Stability against breakup of p π⁺ μ⁺ π⁻ π⁻

Five point charges move in continuous three-dimensional space, with H = Σ pᵢ²/2mᵢ + Σᵢ<ⱼ qᵢqⱼ/rᵢⱼ and ħ = 1. Particles 1 to 5 are p, π⁺, π⁻, π⁻, μ⁺, with charges +1, +1, −1, −1, +1 and masses 8.88, 1.321, 1.321, 1.321, 1 in muon masses, so that energies are in muonic hartree. Only Coulomb forces act, and nothing decays. E is the bottom of the spectrum, at zero total momentum, with identical particles symmetric in space. Labels such as 13 name groups of particles. Is there a bound state, and by how much?

All bounds are rounded outwards (lower ones down, upper ones up). Percentages come from the printed numbers and, except the first trial function's, are rounded down.

By the HVZ theorem the continuum starts at the lowest breakup into two fragments. A trial energy proves binding only against lower bounds on those. A fragment with no attraction counts as 0, and a pair with attraction −g/r and ν = 1/mᵢ + 1/mⱼ has −g²/(2ν). Triples are bounded below by a verified local energy (Barta) or by their pairs, and quadruples by a splitting into triples. Upper bounds come from Gaussians or from their own breakups. Rounded outwards:
13 (p π⁻), 14: g = 1, ν = 1/8.88 + 1/1.321, energy [−0.57497, −0.57496]
23 (π⁺ π⁻), 24: g = 1, ν = 1/1.321 + 1/1.321, energy −0.33025
35 (π⁻ μ⁺), 45: g = 1, ν = 1/1.321 + 1, energy [−0.28458, −0.28457]
123 (p π⁺ π⁻), 124: [−0.57596, −0.57496], not shown to be below its pair 13
134 (p π⁻ π⁻): [−0.60629, −0.60305], at least 4.8% below its pair 13
135 (p π⁻ μ⁺), 145: [−0.57574, −0.57496], not shown to be below its pair 13
234 (π⁺ π⁻ π⁻): [−0.34790, −0.34610], at least 4.7% below its pair 23
235 (π⁺ π⁻ μ⁺), 245: [−0.33297, −0.33100], at least 0.22% below its pair 23
345 (π⁻ π⁻ μ⁺): [−0.30100, −0.29912], at least 5.1% below its pair 35
1234 (p π⁺ π⁻ π⁻): [−1.07766, −0.94330]
1235 (p π⁺ π⁻ μ⁺), 1245: [−0.60943, −0.57496]
1345 (p π⁻ π⁻ μ⁺): [−1.01684, −0.89499]
2345 (π⁺ π⁻ π⁻ μ⁺): [−0.71127, −0.63463]

The breakups, up to symmetry, are:
fragments | their charges | energy
1234 + 5 | 0, +1 | [−1.07766, −0.94330]
235 + 14 | +1, 0 | [−0.90794, −0.90596]
135 + 24 | +1, 0 | [−0.90599, −0.90521]
1345 + 2 | 0, +1 | [−1.01684, −0.89499]
123 + 45 | +1, 0 | [−0.86054, −0.85953]
2345 + 1 | 0, +1 | [−0.71127, −0.63463]
134 + 25 | −1, +2 | [−0.60629, −0.60305]
1235 + 4 | +2, −1 | [−0.60943, −0.57496]
234 + 15 | −1, +2 | [−0.34790, −0.34610]
345 + 12 | −1, +2 | [−0.30100, −0.29912]
125 + 34 | +3, −2 | 0
The threshold is in [−1.07766, −0.94330].

A first trial function is exp(−Σ aᵢⱼrᵢⱼ²), with a₁₃ = a₁₄ = 0.17, a₂₃ = a₂₄ = 0.050, a₃₅ = a₄₅ = 6.2×10⁻⁴ and the rest zero. Its kinetic energy is (3/2)Σaν ≈ (3/2)(2 × 0.17 × 0.8696 + 2 × 0.050 × 1.514 + 2 × 6.2×10⁻⁴ × 1.757) ≈ 0.674. Each ⟨1/r⟩ is √(8/(πΩ)), where Ω is the pair's resistance in a network of conductances aᵢⱼ: Ω₁₂ = 12.94, Ω₁₃ = Ω₁₄ = 5.208, Ω₁₅ = 809.4, Ω₂₃ = Ω₂₄ = 12.27, Ω₂₅ = 816.5, Ω₃₄ = 9.065, Ω₃₅ = Ω₄₅ = 808.7. The potential energy is 0.4436 − 2 × 0.6993 + 0.05609 − 2 × 0.4556 + 0.05585 + 0.5300 − 2 × 0.05611 ≈ −1.336. The total, about −0.662, is 39% short of −1.07766.

Sums of such Gaussians, symmetrized and with every aᵢⱼ locally optimized as a random search adds terms, under a growing cap on their widths, give in ball arithmetic the upper bounds U. Margins are relative, and rounded down.
Gaussians | U | margin below −1.07766 | below −0.94330 (no proof) | seconds
1 | −0.773 | −28.3% | −18.1% | 0.2
4 | −0.897 | −16.8% | −4.91% | 0.8
12 | −0.933 | −13.5% | −1.10% | 2.4
35 | −0.94218 | −12.6% | −0.119% | 5.0
100 | −0.94779 | −12.1% | 0.475% | 12
300 | −0.94955 | −11.9% | 0.662% | 52

The best U is 0.0063 below the fragments' own upper bound, but two upper bounds prove nothing. Binding stays unproved until 1234 + 5 and 1345 + 2 can be shown to lie above −0.94955. A separate splitting of H into triples gives E ≥ −1.4023, so the binding energy is at most 0.459.

In the last trial state (⟨1/r⟩ is rounded so as to raise the energy, and ⟨r⟩ is uncertified):
pairs | qᵢqⱼ | ⟨1/r⟩ | ⟨r⟩ | ⟨r⟩ of the pair alone
12 | +1 | 0.37886 | 3.45 | –
13, 14 | −1 | 0.82329 | 2.07 | 1.30
15 | +1 | 0.22423 | 6.86 | –
23, 24 | −1 | 0.47759 | 3.21 | 2.27
25 | +1 | 0.17954 | 7.73 | –
34 | +1 | 0.42417 | 3.12 | –
35, 45 | −1 | 0.25206 | 6.86 | 2.64